Error bounds on the number of promoted electrons in BeS⁺

BeS⁺ has a bond of 1.85 Å, with z pointing from Be to S. Ĥ is the Coulomb Hamiltonian of 7 electrons (12 more are frozen) in 8 orbitals: 5σ² 6σ² 2π³ of Hartree–Fock (ROHF) in cc-pVTZ, and the 4 virtual combinations closest to the ANO-RCC-MB space. Its rounded integrals define a finite-basis problem, not the continuum one. Energies are in mEh, with totals counted from E(ROHF) = −411.855 Eh. The spin-averaged Fock levels are 5σ −1136 (79% on S), 6σ −698 (83% on S), 2π −613/−447, 7σ −276 (96% on Be), 3π −132/−128 and 8σ 139 (65% on Be). Percentages are uncertified weights of orbitals on atoms and, below, of vectors in excitations i → a of the ROHF determinant (only the largest are listed).

ψ is the lowest of 588 ²B₂ states (in C₂v), and A is the number of promoted electrons, the total occupation of the orbitals that ROHF leaves empty. Operators are projected on these states. Enclose ⟨A⟩ in ψ from the means E, a and standard deviations σ, Δ of Ĥ, A in trial states φ: Ritz vectors in the Hartree–Fock determinant's Krylov spaces. A sharp floor under the second level may be used. Bounds are rounded outwards. Widths are taken from the printed bounds; other table entries, intermediate steps and diagnostics use unrounded values.

As an exception, ratios quoted in the text come from the printed numbers. Bounds on sin θ are rounded up, and the worst-case cos θ down.

The one-electron matrix of A has the rounded eigenvalues 0 (×4), 1 (×4). Filling the unrounded ones from either end with 4 up spins and 3 down spins gives A₋ = 0 ≤ A ≤ A₊ = 7. The determinant is an eigenstate of A, with Δ = 0, and its σ² = 166² is 19% 6σ 2π → 3π 8σ, 15% 2π² → 3π² and 11% 5σ 2π → 3π 8σ. The second ²B₂ level (87% 6σ → 7σ), rounded down, is β = 125. A verified Cholesky factorization of Ĥ − β plus a rank-one term proves that only ψ lies below it (this step needs the whole matrix, and is not timed below).

Write ψ = φ cos θ + χ sin θ, with χ ⊥ φ. Any admixture of levels above β adds to the spread of φ's energy, so (Temple, Eckart) tan θ ≤ σ/(β − E), which for Krylov 2 is 76.95/(125 + 23.2): at worst, sin θ = 0.4609 and cos θ = 0.8874. If B ⪰ 0 has mean b in φ, Cauchy–Schwarz gives ⟨B⟩ ≥ ⟨ψ|B|φ⟩²/b ≥ (b cos θ − Δ sin θ)²/b for a positive bracket (Weinhold). Here a = 0.037 and Δ = 0.2652. For B = A the bracket is 0.037×0.8874 − 0.2652×0.4609 = −0.089, which adds nothing to A₋. For B = 7 − A the bracket is 6.963×0.8874 − 0.2652×0.4609 = 6.057, so ⟨A⟩ ≤ 7 − 6.057²/6.963 ≈ 1.74.

The same steps for each trial state, with the milliseconds taken to find it, give:
φ | dimension | ms | E | σ | a | Δ | sin θ ≤ | lower | upper
ROHF | 1 | <0.1 | 0.0 | 166 | 0.000 | 0 | 0.800 | A₋ | 4.48
Krylov 2 | 2 | 0.5 | −23.2 | 76.9 | 0.037 | 0.265 | 0.461 | A₋ | 1.74
Krylov 4 | 4 | 0.9 | −28.4 | 37.0 | 0.064 | 0.354 | 0.235 | A₋ | 0.61
Krylov 6 | 6 | 1 | −29.5 | 26.6 | 0.075 | 0.376 | 0.170 | A₋ | 0.40
Krylov 8 | 8 | 2 | −29.9 | 14.1 | 0.080 | 0.383 | 0.0909 | 0.02 | 0.21
Krylov 12 | 12 | 2 | −30.1 | 3.45 | 0.081 | 0.382 | 0.0223 | 0.064 | 0.102
Krylov 16 | 16 | 3 | −30.1 | 1.06 | 0.081 | 0.382 | 0.00686 | 0.076 | 0.087
Krylov 24 | 24 | 5 | −30.1 | 0.0767 | 0.08132 | 0.382 | 0.000495 | 0.08094 | 0.08171

The width at Krylov 24 is 0.95% of 0.0813, the distance from ROHF's 0 to the uncertified true 0.0813.

Diagonalization (uncertified) gives E₀ = −30.10 and ⟨A⟩ = 0.081326, and locates the slack. For some of the trial states, the table compares the bound on sin θ that an exact E₀ would allow with the true value, and then shows what the error χ is made of and how much it changes ⟨A⟩:
φ | E − E₀ | Eckart's √((E − E₀)/(β − E₀)) | true sin θ | χ | cosine of χ and (A − a)φ | linear term, sin 2θ ⟨χ, Aφ⟩ | ⟨A⟩ − a
Krylov 2 | 6.9 | 0.22 | 0.13 | 61% singles | 0.29 | 0.020 | 0.045
Krylov 4 | 1.7 | 0.11 | 0.078 | 86% singles | 0.19 | 0.011 | 0.017
Krylov 6 | 0.60 | 0.063 | 0.044 | 89% singles | 0.13 | 0.0045 | 0.0066
Krylov 8 | 0.16 | 0.033 | 0.022 | 86% singles | 0.067 | 0.0011 | 0.0017
Krylov 12 | 0.016 | 0.011 | 0.0084 | 91% singles | 0.061 | 0.00039 | 0.00047

At Krylov 4, the bound on sin θ is 3.0 times the truth: it allows for an error only 155 above E₀, while the root-mean-square excitation is 478. For Krylov 4, (A − a)φ is 85% doubles and χ mainly singles, and taking the two as parallel overstates the linear term 5.3-fold.

With Krylov 24's sin θ ≤ 0.000495, other observables are bounded too:
observable | range | ROHF | a | Δ | lower | upper
electric field gradient at S, Σq(3z² − r²)/r⁵ over all other charges q, about that nucleus (in a.u.) | [−10.1, 8.6] | −0.6023 | −0.7554 | 3.82 | −0.7593 | −0.7516
kinetic energy, ½Σp² over the 7 active electrons (in Eh) | [3.6, 17.3] | 12.9334 | 12.7938 | 2.00 | 12.7917 | 12.7958

Varying Be–S, with new orbitals, Krylov 24 gives:
Be–S | β − E | σ | sin θ ≤ | range | a | Δ | lower | upper
1.60 Å | 184 | 0.0225 | 0.000123 | [0, 7] | 0.05760 | 0.326 | 0.05751 | 0.05768
1.85 Å | 155 | 0.0767 | 0.000495 | [0, 7] | 0.08132 | 0.382 | 0.08094 | 0.08171
2.20 Å | 116 | 0.220 | 0.00190 | [0, 7] | 0.1380 | 0.483 | 0.1361 | 0.1399
2.50 Å | 92 | 0.520 | 0.00565 | [0, 7] | 0.216 | 0.584 | 0.209 | 0.224
3.00 Å | 66 | 1.23 | 0.0187 | [0, 7] | 0.389 | 0.727 | 0.362 | 0.419

So ⟨A⟩ rises at each step from 1.60 Å to 3.00 Å.